Nucleation of superconductivity in a film in a reversing magnetic field

The linearized Ginzburg–Landau operator H = −∂²/∂x² + (−i∂/∂y − A(x))² + V(x) acts in the continuum strip, with ψ = 0 at x = 0 and ∂ψ/∂x = 0 at x = 3.5. The field B = A′ is 1 for 0 < x < 2 and −1 for 2 < x < 3.5, and A(0) = 0. V is 0.5 for 0 < x < 2, and otherwise 0. Enclose E, the bottom of the spectrum.

Bounds are rounded outwards (lower ones down, upper ones up), and the least values of G and the parabolas' minima are rounded down. Gaps come from the printed numbers.

Here A = x and −x + 4 in turn. For ψ = e^(iky)f(x), the potential for f is (A − k)² + V, with lowest level E(k).

From above, take f = 8x − x² on 0 < x < 3.5.
x | ∫f² | ∫f′² | ∫Af² | ∫A²f²
0 to 2 | 1696/15 | 224/3 | 2464/15 | 27008/105
2 to 3.5 | 49023/160 | 21/2 | 46485/128 | 2175867/4480
The best k is ⟨A⟩ ≈ 1.2574, with energy 0.2030 + 1.7711 − 1.5811 + 0.1348 (the last from V), so E ≤ 0.528.

At k = 1.2, for any continuous F, expanding ∫(f′ + Ff)² ≥ 0 bounds E(k) by the least of G = F′ − F² + (A − 1.2)² + V.
x | F | G | least
0 to 0.25 | −2 + 2.44x | 0.38 + 7.36x − 4.9536x² | 0.380
0.25 to 0.5 | −1.62 + 0.92x | 0.2356 + 0.5808x + 0.1536x² | 0.390
0.5 to 0.75 | −1.52 + 0.72x | 0.3496 − 0.2112x + 0.4816x² | 0.364
0.75 to 1 | −1.46 + 0.64x | 0.4484 − 0.5312x + 0.5904x² | 0.382
1 to 1.25 | −1.34 + 0.52x | 0.6644 − 1.0064x + 0.7296x² | 0.387
1.25 to 1.5 | −1.14 + 0.36x | 1.0004 − 1.5792x + 0.8704x² | 0.386
1.5 to 1.75 | −0.84 + 0.16x | 1.3944 − 2.1312x + 0.9744x² | 0.390
1.75 to 2 | −0.35 − 0.12x | 1.6975 − 2.484x + 0.9856x² | 0.368
2 to 2.25 | −1.23 + 0.32x | 6.6471 − 4.8128x + 0.8976x² | 0.362
2.25 to 2.5 | −1.5 + 0.44x | 6.03 − 4.28x + 0.8064x² | 0.370
2.5 to 2.75 | −1.6 + 0.48x | 5.76 − 4.064x + 0.7696x² | 0.394
2.75 to 3 | −1.49 + 0.44x | 6.0599 − 4.2888x + 0.8064x² | 0.364
3 to 3.25 | −1.25 + 0.36x | 6.6375 − 4.7x + 0.8704x² | 0.371
3.25 to 3.5 | −0.73 + 0.2x | 7.5071 − 5.308x + 0.96x² | 0.396
The boundary term has the right sign, as F(3.5) = −0.03 ≤ 0, so E(1.2) ≥ 0.362, against an uncertified estimate of 0.497.

A ranges from 0 to 2, and beyond those k the potential only rises. In between, E(k) − k² is a minimum of functions linear in k, so it's concave and lies above its chords. Fine step potentials bound E(k) at each node:
k | E(k) ≥ | parabola below E back to the last node (rounded) | its minimum
0 | 1.722 | – | –
1 | 0.536 | k² − 2.1860k + 1.7220 | 0.536 at 1
1.2 | 0.497 | k² − 2.3950k + 1.9310 | 0.496 at 1.20
1.4 | 0.522 | k² − 2.4750k + 2.0270 | 0.495 at 1.24
2 | 0.985 | k² − 2.6283k + 2.2417 | 0.522 at 1.4
The weakest stretch, 1.2 to 1.4, gives E ≥ 0.495.

Finite elements at k = 1.222 give E ≤ 0.497000. Adding nodes where the bound is weakest, with each E(k) bounded to five places:
nodes | weakest k | lower | gap/max abs(B) | seconds
2 | 1.18 | 0.32 | 0.18 | 0.07
4 | 1.11 | 0.4893 | 0.0077 | 0.1
7 | 1.22 | 0.496939 | 6.1e-5 | 0.2
With 7 nodes, the parabolas stay above the unrounded upper bound outside [1.2, 1.24], so any minimizing k lies there.

At k = 1.222, ⟨x⟩ ≈ 2.61, ⟨(A − k)²⟩ ≈ 0.183 and E″ ≈ 1.6, and the regions hold 0.1791 and 0.8209 of the state (uncertified).